Driven two-photon Jaynes–Cummings model: bounds on ⟨σz⟩

A doublet (σz = ±1, σ₊ = σ₋† = |↑⟩⟨↓|) couples to an untruncated oscillator a. In units of a's quantum,
H = a†a + 0.1σz + 0.25(a²σ₊ + a†²σ₋) + 0.5(σ₊ + σ₋).
Enclose ⟨σz⟩ in the lowest of the states that H connects to |0,↓⟩ (no quanta).

Bounds are rounded outwards (lower ones down, upper ones up), and pivots are rounded down. Widths come from the printed numbers.

a²σ₊ annihilates |0,↓⟩, and σ₊ and a†²σ₋ alternately generate |0,↓⟩, |0,↑⟩, |2,↓⟩, |2,↑⟩, |4,↓⟩, …. In this chain d(n) = ⟨n|H|n⟩ and β(n) = ⟨n−1|H|n⟩², counting sites from 0.
|2j,↓⟩: d(2j) = 2j − 0.1, β(2j) = 0.0625(2j)(2j−1).
|2j,↑⟩: d(2j+1) = 2j + 0.1, β(2j+1) = 0.25.
Thus d = −0.1, 0.1, 1.9, 2.1, 3.9, 4.1, 5.9, 6.1, … and β = 0, 0.25, 0.125, 0.25, 0.75, 0.25, 1.875, 0.25, ….

The lowest state is a trial state for H + εσz, whose lowest level therefore obeys E(ε) ≤ E(0) + ε⟨σz⟩. So E(0) is needed from above, and E(±ε) from below. The state ψ = (100, −86, 13, −2) has Σψ² = 17569 and Σdψ² = −1000 + 739.6 + 321.1 + 8.4 = 69.1, and the links subtract 2(8600√0.25 + 1118√0.125 + 26√0.25) ≥ 9416.5, so ⟨H⟩ ≤ (69.1 − 9416.5)/17569 ≤ −0.532. Its own value of σz, (−10000 + 7396 − 169 + 4)/17569 ≈ −0.158, is no bound.

For ε = 0.05, d(2j) = 2j − 0.15 and d(2j+1) = 2j + 0.15. For any weight q > 0, a link can lower the energy by at most qψ(n)² + (β/q)ψ(n−1)², by a completed square. So H ≥ diag R, with R(n) = d(n) − q(n) − β(n+1)/q(n+1) and q(0) = 0. The weights q(2j) = 0.625(2j) and q(2j+1) = 2 give
R(2j) = 2j − 0.15 − 0.625(2j) − 0.125 = 0.75j − 0.275,
R(2j+1) = 2j + 0.15 − 2 − 0.1(2j+1) = 1.8j − 1.95.
Beyond site 3, R(n) ≥ R(4) = 1.225 ≥ x = −0.5423, so there the pivots of H − x, eliminated inwards by p(n) = d(n) − x − β(n+1)/p(n+1), are at least q(n). From q(4) = 2.5, rounding down:
p(3): 2.6923 − 0.75/2.5 → 2.3923
p(2): 2.3923 − 0.25/2.3923 → 2.2877
p(1): 0.6923 − 0.125/2.2877 → 0.6376
p(0): 0.3923 − 0.25/0.6376 → 0.0002
All are positive, so E(0.05) ≥ −0.5423.

For ε = −0.05, d(2j) = 2j − 0.05 and d(2j+1) = 2j + 0.05. The same q gives R(2j) = 0.75j − 0.175 and R(2j+1) = 1.8j − 2.05. Beyond site 3, R(n) ≥ R(4) = 1.325 ≥ x = −0.5271, and from q(4) = 2.5:
p(3): 2.5771 − 0.75/2.5 → 2.2771
p(2): 2.4771 − 0.25/2.2771 → 2.3673
p(1): 0.5771 − 0.125/2.3673 → 0.5242
p(0): 0.4771 − 0.25/0.5242 → 0.0001
So E(−0.05) ≥ −0.5271.

Hence ⟨σz⟩ ≥ (−0.5423 + 0.532)/0.05 = −0.206 and ⟨σz⟩ ≤ (−0.532 + 0.5271)/0.05 = −0.098. With more digits in the energies:
last site kept | ε | lower | upper | width/range of σz
1 | ±0.1 | −0.63 | 0.43 | 0.53
1 | ±0.01 | −4.37 | 4.17 | 4.3
1 | ±0.001 | −42.7 | 42.5 | 43
3 | ±0.1 | −0.25 | −0.05 | 0.10
3 | ±0.01 | −0.174 | −0.131 | 0.022
3 | ±0.001 | −0.28 | −0.03 | 0.13
7 | ±0.1 | −0.25 | −0.05 | 0.10
7 | ±0.01 | −0.163 | −0.143 | 0.010
7 | ±0.001 | −0.1537 | −0.1517 | 0.0010

The curvature −E″(0) ≈ 1.9 adds about 1.9|ε| to the width at small ε, while errors in the energies are divided by |ε|. From the row with last site 7 and ε = ±0.001, −0.1537 ≤ ⟨σz⟩ ≤ −0.1517.